Three different atoms in a one-dimensional trap

Atoms A, B and C of masses 4, 3 and 4 move on a continuous line, each in a harmonic trap with ħ = ω = 1. Pairs repel by gδ(x − x′), with g(AB) = 2, g(AC) = 10 and g(BC) = 3. E is the second level of odd parity of the internal motion, without the centre of mass's ½.

Bounds are rounded outwards (lower ones down, upper ones up). Gaps come from the printed numbers.

In mass-scaled coordinates this is a plane oscillator, where a pair of reduced mass μ makes a δ line of strength γ = g√μ: 2√(12/7) = 2.6186 for AB, 10√2 = 14.142 for AC and 3√(12/7) = 3.9279 for BC. Each ordering fills a wedge of angle φ, with cos²φ = (12/7) × 2/4² = 3/14 (62.425°) for BAC, cos²φ = (12/7) × (12/7)/3² = 16/49 (55.150°) for ABC and cos²φ = 2 × (12/7)/4² = 3/14 (62.425°) for ACB. Free levels are 2, 2, 4, 4, 4, 4, 6, 6, …, and hard cores on all three pairs give 1 + 180°/62.425° in ACB, so 2 ≤ E ≤ 3.884.

In the free states with (1, 0) and (0, 1) quanta along and across AB, √π V = 2.6186 × [[1, 0], [0, 0]] + 14.142 × [[3/14, 0.4103], [0.4103, 11/14]] + 3.9279 × [[16/49, −0.4689], [−0.4689, 33/49]] ≈ [[6.932, 3.961], [3.961, 13.757]], with eigenvalues 5.116 and 15.573, so first order estimates 2 + 15.573/√π = 10.786, beyond even the hard-core value.

Weinstein weakens each line by letting it act on only n Hermite modes. With G their free resolvent, each negative eigenvalue of 1/γ + G(ε) is a level lifted above ε. Take ε = 3.39 and the mode x exp(−x²/2), which leaves 1.89 for the motion across. On one line G = Γ(−0.695)/2Γ(−0.195) = 0.3560. Between lines whose directions differ by θ, √π G = Σⱼ C(2j, j) 4⁻ʲ cos²ʲ⁻¹θ (cos²θ − 2j sin²θ)/(2j + 2 − ε):
AB and AC, θ = 62.425°: √(3/14) × [−1/1.39 − (19/28)/0.61 − (369/1568)/2.61 − (405/6272)/4.61 − 0.0163/6.61 + …], so the whole series gives G = −0.5064
AB and BC, θ = 55.150°: √(16/49) × [−1/1.39 − (25/49)/0.61 − (696/2401)/2.61 − (2080/16807)/4.61 − 0.0482/6.61 + …], so G = −0.5494
AC and BC, θ = 180° − 62.425°: −√(3/14) × [−1/1.39 − (19/28)/0.61 − (369/1568)/2.61 − (405/6272)/4.61 − 0.0163/6.61 + …], so G = 0.5064.
On AB, AC and BC, 1/γ + G = [[0.3819 + 0.3560, −0.5064, −0.5494], [−0.5064, 0.0707 + 0.3560, 0.5064], [−0.5494, 0.5064, 0.2546 + 0.3560]], with eigenvalues −0.0027, 0.131 and 1.65. Of two free levels under 3.39, one can stay, so E ≥ 3.39. At 3.44, [[0.796, −0.526, −0.566], [−0.526, 0.485, 0.526], [−0.566, 0.526, 0.668]] lifts zero of two, too few.

Rayleigh–Ritz with polynomials in each wedge's polar coordinates gives upper bounds. Gaps are relative to the shift from 2, about 1.55.
n | trial functions | lower | upper | gap | time
1 | hard cores | 3.39 | 3.89 | 32% | 90 ms
2 | 18 | 3.538 | 3.577 | 2.5% | 0.097 s
4 | 60 | 3.54584 | 3.54662 | 0.050% | 0.12 s
8 | 126 | 3.546514 | 3.546606 | 0.0059% | 0.17 s
16 | 270 | 3.546592 | 3.546606 | 0.00090% | 0.34 s
32 | 432 | 3.5466033 | 3.5466053 | 0.00013% | 0.73 s
So 3.5466033 ≤ E ≤ 3.5466053. Eight modes give 3.533 without AB (whose trial ⟨V⟩ is 0.024), 3.331 without AC (whose trial ⟨V⟩ is 0.104) and 3.430 without BC (whose trial ⟨V⟩ is 0.167).

The same methods enclose the other low levels of this symmetry.
level | free | bounds (lower at n = 8) | all cores hard
lowest | 2 | [3.313638, 3.313710] | 1 + 180°/62.425° ≈ 3.883 in BAC
third | 4 | [4.037123, 4.037126] | 1 + 180°/55.150° ≈ 4.264 in ABC
fourth | 4 | [5.21854, 5.21884] | 3 + 180°/62.425° ≈ 5.883 in BAC
fifth | 4 | [5.48815, 5.48856] | 3 + 180°/62.425° ≈ 5.883 in ACB
sixth | 4 | [6.030409, 6.030417] | 3 + 180°/55.150° ≈ 6.264 in ABC

Scaling all couplings:
g(AB), g(AC), g(BC) | lower at n = 16 | upper
0.2, 1, 0.3 | 2.5931679 | 2.5931693
1, 5, 1.5 | 3.300321 | 3.300332
4, 20, 6 | 3.708258 | 3.708272
20, 100, 30 | 3.8535501 | 3.8535573